Kerr modes with hopping on an infinite decorated chain of three sites per cell

The a are boson annihilation operators, with no limit on the numbers n = a†a. H is the sum of h over all shifts of the site numbers by multiples of 3. Enclose the ground-state energy per cell, e₀, for
  (a) h = a₁†a₁ + a₂†a₂ + a₃†a₃ + a₁†²a₁² + a₂†²a₂² + 2a₃†²a₃² − (6a₁ + 6a₂ + 12a₃ + a₃†a₁ + 4a₃†a₂ + a₆†a₂ + 3a₅†a₃ + h.c.)
  (b) h = 6a₁†a₁ + a₂†a₂ + a₃†a₃ + 2a₁†²a₁² + 3a₂†²a₂² + 2a₃†²a₃² − (8a₁ + 12a₃ + 2a₃†a₁ + a₃†a₂ + a₆†a₂ + a₅†a₃ + h.c.)
  (c) h = −2a₁†a₁ + 6a₂†a₂ − 8a₃†a₃ + 2a₁†²a₁² + a₂†²a₂² + 2a₃†²a₃² − (3a₂ + 8a₃ + 3a₃†a₁ + 4a₃†a₂ + 4a₆†a₂ + 3a₅†a₃ + h.c.)
  (d) h = −8a₂†a₂ + 3a₁†²a₁² + 3a₂†²a₂² + a₃†²a₃² − (8a₁ + 12a₂ + 8a₃ + 6a₃†a₁ + 6a₃†a₂ + a₆†a₂ + 6a₅†a₃ + h.c.)

Bounds are rounded outwards (lower ones down, upper ones up). Percentages come from the rounded numbers as printed.

(a) With |A|² = A†A, put each term that changes the n's into a square:
  (1/6)|3a₁ − 2a₃|² = (3/2)a₁†a₁ + (2/3)a₃†a₃ − (a₃†a₁ + h.c.)
  4|a₂ − a₃|² = 4a₂†a₂ + 4a₃†a₃ − (4a₃†a₂ + h.c.)
  |a₂ − a₆|² = a₂†a₂ + a₆†a₆ − (a₆†a₂ + h.c.)
  3|a₃ − a₅|² = 3a₃†a₃ + 3a₅†a₅ − (3a₅†a₃ + h.c.)
  (2/5)|−5 + 3a₁|² = 10 + (18/5)a₁†a₁ − (6a₁ + h.c.)
  3|−2 + a₂|² = 12 + 3a₂†a₂ − (6a₂ + h.c.)
  6|−2 + a₃|² = 24 + 6a₃†a₃ − (12a₃ + h.c.)
Since a†²a² = n(n − 1), what is left, up to shifts, is −46 and a function of each whole number n:
  n₁(n₁ − 1) − (41/10)n₁ ≥ −63/10, at n₁ = 3
  n₂(n₂ − 1) − 10n₂ ≥ −30, at n₂ = 5
  2n₃(n₃ − 1) − (41/3)n₃ ≥ −92/3, at n₃ = 4
The squares are nonnegative, so adding all this gives e₀ ≥ −3389/30 ≥ −112.9667.

For an upper bound, take coherent states with α = (1.5, 2, 2) in every cell, which replace each a and a† by its α. Then ⟨h⟩ = 2.25 + 4 + 4 + 5.0625 + 16 + 2·16 − 12·1.5 − 12·2 − 24·2 − 2·3 − 8·4 − 2·4 − 6·4 = −96.6875.

Hence −112.9667 ≤ e₀ ≤ −96.6875, a gap of 17% of the trial energy's depth below the vacuum (at 0).

(b) Take
  (1/3)|3a₁ − 2a₃|² = 3a₁†a₁ + (4/3)a₃†a₃ − (2a₃†a₁ + h.c.)
  (1/2)|2a₂ − a₃|² = 2a₂†a₂ + (1/2)a₃†a₃ − (a₃†a₂ + h.c.)
  (1/2)|2a₂ − a₆|² = 2a₂†a₂ + (1/2)a₆†a₆ − (a₆†a₂ + h.c.)
  (1/2)|a₃ − 2a₅|² = (1/2)a₃†a₃ + 2a₅†a₅ − (a₅†a₃ + h.c.)
  (2/5)|−5 + 4a₁|² = 10 + (32/5)a₁†a₁ − (8a₁ + h.c.)
  (4/5)|−5 + 3a₃|² = 20 + (36/5)a₃†a₃ − (12a₃ + h.c.)
What is left, up to shifts, is −30 and
  2n₁(n₁ − 1) − (17/5)n₁ ≥ −17/5, at n₁ = 1
  3n₂(n₂ − 1) − 5n₂ ≥ −5, at n₂ = 1
  2n₃(n₃ − 1) − (271/30)n₃ ≥ −151/10, at n₃ = 3
So e₀ ≥ −107/2 = −53.5.

For an upper bound, take coherent states with α = (1, 1, 1.5) in every cell. Then ⟨h⟩ = 6 + 1 + 2.25 + 2 + 3 + 2·5.0625 − 16 − 24·1.5 − 4·1.5 − 2·1.5 − 2·1.5 − 2·1.5 = −42.625.

Hence −53.5 ≤ e₀ ≤ −42.625, a gap of 26% of the trial energy's depth below the vacuum (at 0).

(c) Take
  (3/2)|2a₁ − a₃|² = 6a₁†a₁ + (3/2)a₃†a₃ − (3a₃†a₁ + h.c.)
  4|a₂ − a₃|² = 4a₂†a₂ + 4a₃†a₃ − (4a₃†a₂ + h.c.)
  (1/5)|5a₂ − 4a₆|² = 5a₂†a₂ + (16/5)a₆†a₆ − (4a₆†a₂ + h.c.)
  3|a₃ − a₅|² = 3a₃†a₃ + 3a₅†a₅ − (3a₅†a₃ + h.c.)
  (3/2)|−2 + a₂|² = 6 + (3/2)a₂†a₂ − (3a₂ + h.c.)
  (4/5)|−5 + 2a₃|² = 20 + (16/5)a₃†a₃ − (8a₃ + h.c.)
What is left, up to shifts, is −26 and
  2n₁(n₁ − 1) − 8n₁ ≥ −12, at n₁ = 2
  n₂(n₂ − 1) − (15/2)n₂ ≥ −18, at n₂ = 4
  2n₃(n₃ − 1) − (229/10)n₃ ≥ −387/5, at n₃ = 6
So e₀ ≥ −667/5 = −133.4.

For an upper bound, take coherent states with α = (1.5, 2, 2.5) in every cell. Then ⟨h⟩ = −2·2.25 + 6·4 − 8·6.25 + 2·5.0625 + 16 + 2·39.0625 − 6·2 − 16·2.5 − 6·3.75 − 8·5 − 8·5 − 6·5 = −110.75.

Hence −133.4 ≤ e₀ ≤ −110.75, a gap of 20% of the trial energy's depth below the vacuum (at 0).

(d) Take
  |3a₁ − 2a₃|² = 9a₁†a₁ + 4a₃†a₃ − (6a₃†a₁ + h.c.)
  (1/2)|4a₂ − 3a₃|² = 8a₂†a₂ + (9/2)a₃†a₃ − (6a₃†a₂ + h.c.)
  |a₂ − a₆|² = a₂†a₂ + a₆†a₆ − (a₆†a₂ + h.c.)
  (1/2)|3a₃ − 4a₅|² = (9/2)a₃†a₃ + 8a₅†a₅ − (6a₅†a₃ + h.c.)
  4|−2 + a₁|² = 16 + 4a₁†a₁ − (8a₁ + h.c.)
  (6/5)|−5 + 2a₂|² = 30 + (24/5)a₂†a₂ − (12a₂ + h.c.)
  (8/3)|−3 + a₃|² = 24 + (8/3)a₃†a₃ − (8a₃ + h.c.)
What is left, up to shifts, is −70 and
  3n₁(n₁ − 1) − 13n₁ ≥ −21, at n₁ = 3
  3n₂(n₂ − 1) − (149/5)n₂ ≥ −89, at n₂ = 5
  n₃(n₃ − 1) − (50/3)n₃ ≥ −78, at n₃ = 9
So e₀ ≥ −258.

For an upper bound, take coherent states with α = (1.6, 2.2, 2.8) in every cell. Then ⟨h⟩ = −8·4.84 + 3·6.5536 + 3·23.4256 + 61.4656 − 16·1.6 − 24·2.2 − 16·2.8 − 12·4.48 − 12·6.16 − 2·6.16 − 12·6.16 = −224.4368.

Hence −258 ≤ e₀ ≤ −224.4368, a gap of 15% of the trial energy's depth below the vacuum (at 0).